Bounds on the magnetization curve of the spin-1/2 Heisenberg antiferromagnet on the martini lattice with centred triangles, J = (1/2, 1, 1)

Spins 1/2 sit on the infinite martini lattice with centred triangles. Its 2D cell has five sites (A1 to A3, B, C), and B(0,−1) is B shifted by (0,−1) cells. Each cell's nine bonds form three symmetry classes:
class 1, J₁ = 1/2: A1–A2, A1–A3, A2–A3 (making triangles)
class 2, J₂ = 1: A1–B(0,−1), A2–B, A3–B(−1,0) (making three-arm stars)
class 3, J₃ = 1: A1–C, A2–C, A3–C (spokes, making three-arm stars)
H = Σ J Sᵢ·Sⱼ − h Σ Sᶻᵢ counts each bond once, with ħ = 1. Bound the ground-state energy per site e at every h ≥ 0, and the field h* at which all spins become polarized.

Decimal bounds and ranges are rounded outwards (lower ends down, upper ends up). Gaps and the trial energy's size come from the rounded bounds.

Let c₁, c₂, c₃ be the mean of ⟨S·S⟩ over each class, and m that of ⟨Sᶻ⟩, which by site letter is m = (3/5)m(A) + (1/5)m(B) + (1/5)m(C). Then e = (3/10)c₁ + (3/5)c₂ + (3/5)c₃ − hm. A piece with total spin T has Tᶻ ≤ T, so any rising line under its levels, plotted against T, is an operator inequality in Tᶻ. Averaged over the piece's symmetry copies, it holds for these means in any state. S₁, S₂, … are a piece's spins as listed, and a sum of spins shares its letter with its quantum number.

The bond A1–A2 has levels −3/4, 1/4 at T = 0, 1, so c₁ ≥ max[−3/4, 2m(A) − 3/4].
The bond A1–B(0,−1) likewise gives c₂ ≥ max[−3/4, m(A) + m(B) − 3/4].
The bond A1–C likewise gives c₃ ≥ max[−3/4, m(A) + m(C) − 3/4].
(a) On the triangle {A1, A3, C}, T = S₁+S₂+S₃ gives S₁·S₂ + S₁·S₃ + S₂·S₃ = (1/2)T(T+1) − 9/8. Its lowest level for each T is −3/4, 3/4 at T = 1/2, 3/2, and Tᶻ averages to 2m(A) + m(C). So
  c₁ + 2c₃ ≥ max[−3/4, 3m(A) + (3/2)m(C) − 3/2].
(b) On the three-arm star {B, A2, A1(0,1), A3(1,0)}, K = S₂+S₃+S₄ and T = S₁+K give S₁·K = (1/2)T(T+1) − (1/2)K(K+1) − 3/8. Its lowest level for each T is −3/4, −5/4, 3/4 at T = 0, 1, 2, and Tᶻ averages to 3m(A) + m(B). So
  3c₂ ≥ max[−5/4, 6m(A) + 2m(B) − 13/4].

Minimizing e under these, with c₁ ≤ 1/4, c₂ ≤ 1/4, c₃ ≤ 1/4, |m(A)| ≤ 1/2, |m(B)| ≤ 1/2 and |m(C)| ≤ 1/2, gives a broken line:
h | optimal c₁, c₂, c₃ | optimal m(A), m(B), m(C) | e ≥
0 to 9/4 | 1/4, −5/12, −1/2 | 1/4, 1/12, 0 | −19/40 − (1/6)h
9/4 to 11/4 | 1/12, −5/12, 1/12 | 1/3, 0, 1/2 | −7/40 − (3/10)h
above 11/4 | 1/4, 1/4, 1/4 | 1/2, 1/2, 1/2 | 3/8 − (1/2)h
As e is concave in h, and its slope is at least −1/2, only the corners need proof, each by a positive combination of the inequalities:
  h = 0: e = (3/10)(c₁ + 2c₃) + (3/5)c₂ ≥ −9/40 − 1/4 = −19/40
  h = 9/4: e = (9/20)(c₂ − m(A) − m(B)) + (3/20)(2c₁ + 4c₃ − 6m(A) − 3m(C)) + (3/20)c₂ ≥ −27/80 − 9/20 − 1/16 = −17/20
  h = 11/4: e = (1/10)(−m(C)) + (9/20)(c₂ − m(A) − m(B)) + (3/20)(2c₁ + 4c₃ − 6m(A) − 3m(C)) + (1/20)(3c₂ − 6m(A) − 2m(B)) ≥ −1/20 − 27/80 − 9/20 − 13/80 = −1

Trial states give upper bounds. In the cone state the spins have azimuth 0° at A1, 60° at A2, 120° at A3, 240° at B, 240° at C, advancing by 300° and 60° per cell along the axes, and one polar angle θ. So e ≤ −(19/80) sin²θ + (3/8) cos²θ − (1/2)h cos θ, which is least at cos θ = (20/49)h, up to 1.
State 1 has B and C down and the rest up: c₁ = 1/4, c₂ = −1/4, c₃ = −1/4 and m = 1/10, so e ≤ −9/40 − (1/10)h.
State 2 has all spins up: c₁ = 1/4, c₂ = 1/4, c₃ = 1/4 and m = 1/2, so e ≤ 3/8 − (1/2)h.

The pieces are added one at a time below. Gaps are relative to 0.237, the size of the trial energy at h = 0. The last column is what the inequalities allow once e is at most the trial energy, before that is rounded.
h | e ≥ from bonds | with (a) | with (b) | e ≤ | gap | m over its saturated value
0 | −1.125 | −0.675 | −0.475 | −0.237 (cone) | 100% | ≤ 0.55
0.5 | −1.125 | −0.725 | −0.559 | −0.275 (state 1) | 120% | ≤ 0.65
1 | −1.125 | −0.775 | −0.642 | −0.339 (cone) | 128% | ≤ 0.76
1.5 | −1.125 | −0.825 | −0.725 | −0.467 (cone) | 109% | ≤ 0.86
2 | −1.125 | −0.875 | −0.809 | −0.645 (cone) | 69% | 0.17 to 0.95
2.5 | −1.125 | −0.975 | −0.925 | −0.875 (state 2) | 21% | 0.32 to 1.00

Above h = 11/4 the lower bound equals the polarized state's energy, so h* ≤ 11/4. The cone is lower than that state up to h = 49/20. Small tilts εu, with u = −2, −2, −2, 3, 3 on A1, A2, A3, B, C, do better. As Σ(uᵢ − uⱼ)² is 0, 75 and 75 by class, they change a cell's energy by ε²/2 times hΣSᵢuᵢ² − ΣJSᵢSⱼ(uᵢ − uⱼ)² = 15h − 75/2, which is negative for h < 5/2. So 2.500 ≤ h* ≤ 2.750.